A lower bound from overlapping impurity models for a 12-site piece of the triangular lattice in the Hubbard model

The sites, with one orbital each, lie on a triangular grid:

   1
 2   3   4   5       6
       7   8   9  10
            11  12

The 19 nearest-neighbour bonds are 1–2–3–4–5, 7–8–9–10, 11–12, 1–3, 3–7, 4–7, 4–8, 5–8, 5–9, 6–10, 8–11, 9–11, 9–12 and 10–12. The Hamiltonian is H = −t Σ hᵢⱼ + U Σ nᵢ↑nᵢ↓, where hᵢⱼ = Σσ (c†ᵢσ cⱼσ + h.c.) hops along a bond. Here t = 1 and U = 1, so energies are in units of t.

We bound E₀, the lowest energy of this finite lattice model with eight electrons, by writing H as small impurity models plus free electrons.

Bounds are rounded outwards (lower ones down, upper ones up). Gaps and their percentages come from the printed numbers.

The one-electron levels are −3.680, −2.593, −1.681, −0.791, −0.308, 0.292, 0.846, 1, 1.316, 1.499, 2 and 2.100, so eight free electrons close a shell below a gap of 0.483. The best determinant found gives −16.096 and a Lanczos vector of spin 0 over 245,025 determinants gives E₀ ≤ −16.225. The difference, 0.129, serves as the correlation energy.

Let P be the spin-summed density matrix of free electrons at a temperature τ. For τ = 0.1, the best of seven tried for single sites, the chemical potential is −0.55 and the occupations, each rounded from its full value, are over 1.99 (×3), 1.84, 0.16 and under 0.01 (×7). In P, site i is tied to just one other orbital, its bath fᵢ ∝ Σ Pᵢⱼcⱼ over j ≠ i. Since n↑n↓ = 0.5(n − 1)² + 0.5(n − 1), we take from H, for each site, the two-orbital piece 0.5(nᵢ − 1)² − vΣσ(c†ᵢσfᵢσ + h.c.) + a(nᵢ − 1) + b(Σσ f†ᵢσfᵢσ − 1), with fᵢ normalized. What remains has no interaction, and the lowest energies of all the parts add up to a lower bound, although the fᵢ overlap. A piece's lowest energy is taken over all electron numbers. Below, fᵢ is row i of 100P, rounded and without its smallest entries, for the first of the equivalent sites; v, a and b are tuned; and the slack is the piece's mean in the symmetry-averaged trial state less its bound.

sites | fᵢ ∝ | v | a | b | energy ≥ | slack
1, 2 | 68c₂ + 57c₃ − 15c₅ − 13c₈ + 13c₁₂ − 11c₆ + 10c₁₁ − 6c₄ | 0.35 | 0.6 | 0.2 | −0.5476 | 0.015
3 | 57c₁ + 57c₂ + 38c₇ + 34c₄ + 9c₆ − 9c₉ − 9c₁₁ + 6c₁₀ + 4c₈ − 3c₁₂ | 0.53 | −0.2 | −0.66 | −0.8999 | 0.016
4 | 58c₇ + 45c₈ + 38c₅ + 34c₃ − 21c₁₂ − 14c₁₁ + 12c₆ − 6c₁ − 6c₂ | 0.56 | 0.99 | 0.38 | −1.0011 | 0.009
5 | 48c₈ + 38c₄ + 26c₉ + 22c₇ − 15c₁ − 15c₂ + 15c₁₁ − 7c₆ − 5c₁₀ | 0.24 | 0.27 | −0.44 | −0.4859 | 0.018
6 | 78c₁₀ − 34c₁₁ − 19c₈ + 15c₇ + 13c₁₂ + 12c₄ − 11c₁ − 11c₂ + 9c₃ − 7c₅ | 0.26 | 0.55 | 0.17 | −0.3786 | 0.024
7 | 58c₄ + 38c₃ + 33c₈ + 22c₅ − 17c₁₂ + 15c₆ − 14c₁₁ − 7c₉ | 0.13 | 0.52 | 0.07 | −0.1782 | 0.031
8 | 48c₅ + 45c₄ + 36c₉ + 33c₇ + 32c₁₁ − 19c₆ − 13c₁ − 13c₂ − 13c₁₀ + 6c₁₂ + 4c₃ | 0.45 | 0.77 | 0.18 | −0.7921 | 0.013
9 | 54c₁₁ + 51c₁₂ + 36c₈ + 32c₁₀ + 26c₅ − 9c₃ − 7c₇ | 0.33 | 0.71 | 0.22 | −0.5451 | 0.025
10 | 78c₆ + 45c₁₂ + 32c₉ − 13c₈ + 6c₃ − 5c₅ − 4c₁₁ | 0.53 | 0.66 | 0.44 | −0.8531 | 0.023
11 | 54c₉ + 44c₁₂ − 34c₆ + 32c₈ + 15c₅ − 14c₄ − 14c₇ + 10c₁ + 10c₂ − 9c₃ − 4c₁₀ | 0.21 | 0.58 | 0.13 | −0.3165 | 0.029
12 | 51c₉ + 45c₁₀ + 44c₁₁ − 21c₄ − 17c₇ + 13c₁ + 13c₂ + 13c₆ + 6c₈ − 3c₃ | 0.33 | 0.1 | −0.49 | −0.5822 | 0.022

The 12 pieces add up to at least −7.1279. H's one-body matrix less theirs has eigenvalues e = −3.1632, −1.8572, −1.0314, −0.9218, −0.9199, −0.8825, −0.5008, −0.2169, 0.0869, 0.7299, 0.9104 and 1.2165, and the remainder is Σ e(n − 1) over those orbitals, plus (U/2)(8 − 12) = −2. With 8 electrons Σ e(n − 1) is at least −7.398, so E₀ ≥ −2 − 7.398 − 7.1279 = −16.5259. The 12 pieces' slacks add up to 0.240, which is 80% of the 0.3009 between this and the upper bound. The pieces take so much hopping that the gap at the Fermi level shrinks from 0.483 to almost nothing in the remainder.

With P unrounded, τ sets how far the baths reach. A piece can also be a bond with its baths (orthogonalized to it and each other), any one-body terms and tuned shares of U. Each bound is found and verified in about 0.4 s for sites and 4.4 s for bonds, and gaps are shares of the correlation energy.

τ | neighbours' share of Σ Pᵢⱼ², i ≠ j | E₀ ≥ from 12 sites | gap | E₀ ≥ from 19 bonds | gap
0.1 | 87% | −16.502 | 215% | −16.329 | 81%
0.2 | 91% | −16.571 | 268% | −16.346 | 94%
0.3 | 93% | −16.628 | 312% | −16.345 | 93%
0.5 | 96% | −16.721 | 384% | −16.358 | 103%
0.7 | 98% | −16.792 | 440% | −16.372 | 114%
1 | 99% | −16.867 | 498% | −16.392 | 129%
2 | 99.5% | −16.954 | 565% | −16.430 | 159%

Without baths, the bounds and gaps are −17.489 (980%) for sites, −17.057 (645%) for bonds and −16.762 (416%) for triples. At best, −16.329 ≤ E₀ ≤ −16.225. At other U, the best of those temperatures give:

U | best determinant | E₀ ≤ | τ | E₀ ≥ from sites | gap | τ | E₀ ≥ from bonds | gap
0.5 | −16.7909 | −16.8236 | 0.1 | −16.9115 | 269% | 0.1 | −16.8554 | 97%
2 | −14.717 | −15.206 | 0.2 | −16.027 | 168% | 0.1 | −15.542 | 69%
4 | −12.442 | −13.733 | 0.5 | −15.396 | 129% | 1 | −14.470 | 57%
8 | −9.527 | −12.105 | 0.7 | −14.730 | 102% | 1 | −13.315 | 47%